An exciton in a polarizable monolayer in a magnetic field

The Rytova–Keldysh attraction with screening length r₀ = 25 is v = ∫₀^∞ e^(−t) dt/√(r² + 625t²). In excitonic units the relative motion in the continuum plane has H = −½∇² + V, with V = −v + 0.125r² for equal masses and zero pseudomomentum in a field B = 1. Enclose E, the lowest level with angular momentum m = 1.

Bounds are rounded outwards (lower ones down, upper ones up), and coefficients so as to lower each tangent and raise the parabola. Gaps and percentages come from the printed numbers.

On radial functions, with measure r dr, H = −½(d²/dr² + (1/r)d/dr) + 0.5/r² + V. Near 0, v ≈ 0.04 ln(28.07/r) + 0.0016r, and far out v ≈ 1/r − 625/r³. Since V ≥ −1/r, the Coulomb level with no nodes, n = 3/2, gives E ≥ −1²/(2·1.5²) = −2/9. V is convex in 1/r, so it lies above its tangent at r = 1.7, 1.006 − 1.293/r. Hence E ≥ 1.006 − 1.293²/(2·1.5²) ≥ 0.634. V is concave in r², so it lies below the parabola −0.1272 + 0.1297r² that touches at r = 2. Its frequency is ω = √0.2594, so E ≤ −0.1272 + 2ω ≤ 0.8915.

The positive function ψ = r (r + 79)^(3239) exp(−41.0068r) has
  Hψ/ψ = V − 840.77882312 + 0.0102/r + 132882.5252/(r + 79) − 5243941/(r + 79)².
Interval arithmetic shows that this exceeds 0.88 everywhere, so by Barta's theorem E does too.
Some values, each from the unrounded v:
r | r·v | V | tangent | parabola | Hψ/ψ
0.06 | 0.0148 | −0.246 | −20.5 | −0.127 | 0.961
0.2 | 0.0396 | −0.193 | −5.46 | −0.122 | 0.887
0.5 | 0.0809 | −0.131 | −1.58 | −0.0948 | 0.885
0.9 | 0.125 | −0.0377 | −0.431 | −0.0221 | 0.887
1 | 0.135 | −0.00992 | −0.287 | 0.00250 | 0.887
2 | 0.217 | 0.391 | 0.360 | 0.392 | 0.883
3 | 0.281 | 1.03 | 0.575 | 1.04 | 0.890
5 | 0.379 | 3.05 | 0.747 | 3.12 | 1.02
9 | 0.513 | 10.1 | 0.862 | 10.4 | 2.16

Temple's E ≥ ⟨H⟩ − variance/(ρ − ⟨H⟩) needs a floor ρ under all but one level of m = 1. The tangent at r = 2.2, with n = 5/2, gives 1.746 − 2.744²/(2·2.5²) ≥ 1.143. Counting nodes in a staircase below V gives ρ = 1.869. The trial φ = r (1 + 1.4r)exp(−1.4r) has Hφ = r (3.92 − 1.372r)exp(−1.4r) + Vφ, so ⟨H⟩ ≈ 0.490000 − 0.114171 + 0.558036 = 0.933865, the first term being kinetic, with variance 0.113. Subtracting 0.113/0.935 gives E ≥ 0.81.

Lehmann's and Ritz's bounds from r (1 + αr)exp(−αr), with a geometric sequence of α chosen afresh in each row. The moments (uncertified) are Ritz's, and the variance is that of the mixture with the highest Temple bound. Gaps are relative to the last ⟨v⟩.
functions | first α | ratio | ⟨r⟩ | ⟨v⟩ | variance | lower | upper | gap/⟨v⟩ | seconds, given the α
1 | 1.4 | – | 1.93 | 0.114 | 0.11 | 0.81 | 0.94 | 1.1 | 0.006
2 | 1.7 | 1.3 | 1.89 | 0.114 | 0.032 | 0.866 | 0.899 | 0.29 | 0.01
3 | 2 | 1.2 | 1.87 | 0.114 | 0.011 | 0.8794 | 0.8894 | 0.088 | 0.02
5 | 1 | 1.3 | 1.86 | 0.114 | 0.0042 | 0.8833 | 0.8866 | 0.029 | 0.02
8 | 1 | 1.2 | 1.86 | 0.114 | 0.0013 | 0.88570 | 0.88600 | 0.0026 | 0.03
12 | 1 | 1.2 | 1.86 | 0.114 | 4.6e-6 | 0.8859467 | 0.8859510 | 3.8e-5 | 0.04
17 | 0.7 | 1.2 | 1.86 | 0.114 | 3.5e-7 | 0.88595035 | 0.88595070 | 3.1e-6 | 0.06

So 0.88595035 ≤ E ≤ 0.88595070. Half of the variance comes from r < 3.0 with one function, and from r < 5.5 with 17. Relative to ⟨v⟩, the earlier lower bounds fall short of the best upper one by 972% (Coulomb), 221% (tangent) and 5.2% (Barta).

Varying B:
B | tangent | parabola | lower | upper
0.35 | 0.1662 | 0.2603 | 0.25488 | 0.25489
0.7 | 0.4161 | 0.5979 | 0.59249 | 0.59251
1 | 0.634 | 0.8915 | 0.88595 | 0.88596
1.4 | 0.921 | 1.2852 | 1.27967 | 1.27969
2.8 | 1.902 | 2.672 | 2.66653 | 2.66656